Cluster expansion of a lattice gas on the breathing pyrochlore lattice: how to share the energy among clusters

The infinite breathing pyrochlore lattice has sites (0,0,0), (2,2,0), (2,0,2), (0,2,2), repeated with periods (5,5,0), (5,0,5) and (0,5,5), with metric R² = x² + y² + z². Each site has an occupation n = 0 or 1, and H = Σ V nᵢnⱼ + Σ W nᵢnⱼnₖ − Σ μ nᵢ, counting each pair once, with couplings labelled by symmetry class. W₁ acts on every image of the equilateral triangle (0,0,0), (2,2,0), (2,0,2) (1 per site). W₂ acts on every image of the equilateral triangle (−3,0,−3), (−3,−3,0), (0,0,0) (1 per site).

class | R² | example | pairs per site
1 | 8 | (0,0,0) to (2,2,0) | 3/2
2 | 18 | (−3,−3,0) to (0,0,0) | 3/2

Bound the ground-state energy per site, E₀, for (V₁, V₂, W₁, W₂, μ) = (5, 2, −1, −1, 8), (5, 1, −2, 1, 13) and (−3, 3, 1, 1, 4).

With spatial averages θ = ⟨n⟩, P = ⟨nᵢnⱼ⟩ and T = ⟨nᵢnⱼnₖ⟩, the energy per site is E = (3/2)V₁P₁ + (3/2)V₂P₂ + W₁T₁ + W₂T₂ − μθ. If a cluster's energy ε averages to E over its symmetry images, then E₀ ≥ min ε. Equal shares divide each coefficient by the number of such terms in the cluster. Optimized shares, from a linear program, move weight between terms that are congruent under the lattice's symmetries. Consistent marginals also allow differences of congruent products that are not in H, which average to zero too. Every bound is checked exactly on all states. The clusters need not be nested, and a site's letter also stands for its value.

sites | cluster | terms in θ, P₁, P₂, T₁, T₂ | states up to symmetry
6 | a (0,−3,−3), b (−3,0,−3), c (−3,−3,0), d (2,2,0), e (2,0,2), f (0,2,2) | 6, 3, 3, 1, 1 | 20
7 | a (0,−3,−3), b (−3,0,−3), c (−3,−3,0), d (0,0,0), e (2,2,0), f (2,0,2), g (0,2,2) | 7, 6, 6, 4, 4 | 40
10 | a (0,−3,−3), b (−3,0,−3), c (−5,−5,0), d (−3,−3,0), e (0,0,0), f (2,2,0), g (−3,−5,2), k (−5,−3,2), l (2,0,2), m (0,2,2) | 10, 12, 6, 8, 4 | 312
12 | a (0,−3,−3), b (−3,0,−3), c (5,2,−3), d (2,5,−3), e (−3,−3,0), f (0,0,0), g (2,2,0), k (5,5,0), l (5,−3,2), m (2,0,2), o (2,−3,5), p (5,0,5) | 12, 3, 18, 1, 12 | 752

The 7-site cluster can be checked by hand. The table below lists its states up to symmetry, with their sums of the terms in θ, P₁, P₂, T₁, T₂, and their energies.
For (5, 2, −1, −1, 8), equal shares for (θ, P₁, P₂, T₁, T₂) are (−8/7, 5/4, 1/2, −1/4, −1/4), which gives ε₁ ≥ −93/28. Adding −(3/28)(e + f + g) − (6/7)d + (11/28)(a + b + c), which averages to 0, gives ε₁′ ≥ −9/4.
For (5, 1, −2, 1, 13), equal shares are (−13/7, 5/4, 1/4, −1/2, 1/4), which gives ε₂ ≥ −197/28. Adding −(1/7)(e + f + g) + (1/7)(a + b + c) − (13/28)(ad + bd + cd) + (13/28)(ab + ac + bc), which averages to 0, gives ε₂′ ≥ −11/2.
For (−3, 3, 1, 1, 4), equal shares are (−4/7, −3/4, 3/4, 1/4, 1/4), which gives ε₃ ≥ −81/14. Adding (73/56)(e + f + g) − (73/56)(a + b + c), which averages to 0, gives ε₃′ ≥ −25/8.

abcdefg | sums of its terms | 28ε₁ | 4ε₁′ | 28ε₂ | 28ε₂′ | 28ε₃ | 56ε₃′
0000000 | 0, 0, 0, 0, 0 | 0 | 0 | 0 | 0 | 0 | 0
0000001 | 1, 0, 0, 0, 0 | −32 | −5 | −52 | −56 | −16 | 41
0000011 | 2, 1, 0, 0, 0 | −29 | −5 | −69 | −77 | −53 | 40
0000111 | 3, 3, 0, 1, 0 | 2 | −1 | −65 | −77 | −104 | 11
0001000 | 1, 0, 0, 0, 0 | −32 | −8 | −52 | −52 | −16 | −32
0001001 | 2, 1, 0, 0, 0 | −29 | −8 | −69 | −73 | −53 | −33
0001011 | 3, 3, 0, 1, 0 | 2 | −4 | −65 | −73 | −104 | −62
0001111 | 4, 6, 0, 4, 0 | 54 | 3 | −54 | −66 | −162 | −105
0010000 | 1, 0, 0, 0, 0 | −32 | −3 | −52 | −48 | −16 | −105
0010001 | 2, 0, 0, 0, 0 | −64 | −8 | −104 | −104 | −32 | −64
0010011 | 3, 1, 0, 0, 0 | −61 | −8 | −121 | −125 | −69 | −65
0010100 | 2, 0, 0, 0, 0 | −64 | −8 | −104 | −104 | −32 | −64
0010101 | 3, 1, 0, 0, 0 | −61 | −8 | −121 | −125 | −69 | −65
0010111 | 4, 3, 0, 1, 0 | −30 | −4 | −117 | −125 | −120 | −94
0011000 | 2, 0, 1, 0, 0 | −50 | −9 | −97 | −106 | −11 | −95
0011001 | 3, 1, 1, 0, 0 | −47 | −9 | −114 | −127 | −48 | −96
0011011 | 4, 3, 1, 1, 0 | −16 | −5 | −110 | −127 | −99 | −125
0011100 | 3, 1, 1, 0, 0 | −47 | −9 | −114 | −127 | −48 | −96
0011101 | 4, 3, 1, 1, 0 | −16 | −5 | −110 | −127 | −99 | −125
0011111 | 5, 6, 1, 4, 0 | 36 | 2 | −99 | −120 | −157 | −168
0110000 | 2, 0, 1, 0, 0 | −50 | −4 | −97 | −76 | −11 | −168
0110001 | 3, 0, 1, 0, 0 | −82 | −9 | −149 | −132 | −27 | −127
0110010 | 3, 0, 1, 0, 0 | −82 | −9 | −149 | −132 | −27 | −127
0110011 | 4, 1, 1, 0, 0 | −79 | −9 | −166 | −153 | −64 | −128
0110110 | 4, 1, 1, 0, 0 | −79 | −9 | −166 | −153 | −64 | −128
0110111 | 5, 3, 1, 1, 0 | −48 | −5 | −162 | −153 | −115 | −157
0111000 | 3, 0, 3, 0, 1 | −61 | −9 | −128 | −133 | 22 | −102
0111001 | 4, 1, 3, 0, 1 | −58 | −9 | −145 | −154 | −15 | −103
0111010 | 4, 1, 3, 0, 1 | −58 | −9 | −145 | −154 | −15 | −103
0111011 | 5, 3, 3, 1, 1 | −27 | −5 | −141 | −154 | −66 | −132
0111110 | 5, 3, 3, 1, 1 | −27 | −5 | −141 | −154 | −66 | −132
0111111 | 6, 6, 3, 4, 1 | 25 | 2 | −130 | −147 | −124 | −175
1110000 | 3, 0, 3, 0, 1 | −61 | −4 | −128 | −77 | 22 | −175
1110001 | 4, 0, 3, 0, 1 | −93 | −9 | −180 | −133 | 6 | −134
1110011 | 5, 1, 3, 0, 1 | −90 | −9 | −197 | −154 | −31 | −135
1110111 | 6, 3, 3, 1, 1 | −59 | −5 | −193 | −154 | −82 | −164
1111000 | 4, 0, 6, 0, 4 | −72 | −9 | −138 | −126 | 90 | −39
1111001 | 5, 1, 6, 0, 4 | −69 | −9 | −155 | −147 | 53 | −40
1111011 | 6, 3, 6, 1, 4 | −38 | −5 | −151 | −147 | 2 | −69
1111111 | 7, 6, 6, 4, 4 | 14 | 2 | −140 | −140 | −56 | −112

For (5, 2, −1, −1, 8), take particles only where z ≡ 0 mod 5 (4-site cell, space group Imm2). Its moments (θ, P₁, P₂, T₁, T₂) are (1/2, 1/6, 1/6, 0, 0), so E₀ ≤ −9/4. The table gives a lowest state of each cluster under equal shares, and its lower bounds. Gaps, in brackets, are relative to the ordering energy (a uniformly random configuration’s energy minus this one’s), −13/8 + 9/4 = 5/8. Consistent marginals gain nothing over optimized shares on these clusters.

sites | lowest state | equal | optimized
6 | 111001 | −10/3 (173%) | −8/3 (67%)
7 | 1110001 | −93/28 (171%) | −9/4
10 | 1100001111 | −61/20 (128%) | −9/4
12 | 111110011111 | −31/6 (467%) | −5/2 (40%)

So E₀ = −9/4. On 6 sites equal shares pick 111001, which, averaged over the cluster's symmetries, gives ⟨a⟩ = 1 but ⟨d⟩ = 1/3, although these are congruent.

For (5, 1, −2, 1, 13), take vacancies only where x + y ≡ 0 mod 5 (4-site cell, space group R3m). Its moments are (3/4, 1/2, 1/2, 1/4, 1/4), so E₀ ≤ −11/2. Gaps, in brackets, are relative to the ordering energy, −35/8 + 11/2 = 9/8. Consistent marginals gain nothing over optimized shares on these clusters.

sites | lowest state | equal | optimized
6 | 111001 | −37/6 (59%) | −17/3 (15%)
7 | 1110011 | −197/28 (137%) | −11/2
10 | 1110011111 | −69/10 (124%) | −11/2
12 | 111110011111 | −28/3 (341%) | −11/2

So E₀ = −11/2.

For (−3, 3, 1, 1, 4), take vacancies only at (0,0,0), (2,2,0), (2,0,2), (0,2,2), with periods (10,0,0), (0,10,0), (0,0,10) (16-site cell, space group P-43m). Its moments are (3/4, 3/4, 1/2, 3/4, 1/4), so E₀ ≤ −25/8. Gaps, in brackets, are relative to the ordering energy, −7/4 + 25/8 = 11/8. Consistent marginals gain nothing over optimized shares on these clusters.

sites | lowest state | equal | optimized
6 | 001111 | −37/6 (221%) | −7/2 (27%)
7 | 0001111 | −81/14 (194%) | −25/8
10 | 0011111111 | −119/20 (205%) | −25/8
12 | 000011110101 | −19/4 (118%) | −25/8

So E₀ = −25/8.

The linear programs for the two largest clusters took 0.1 s on 10 sites and 0.3 s on 12 sites.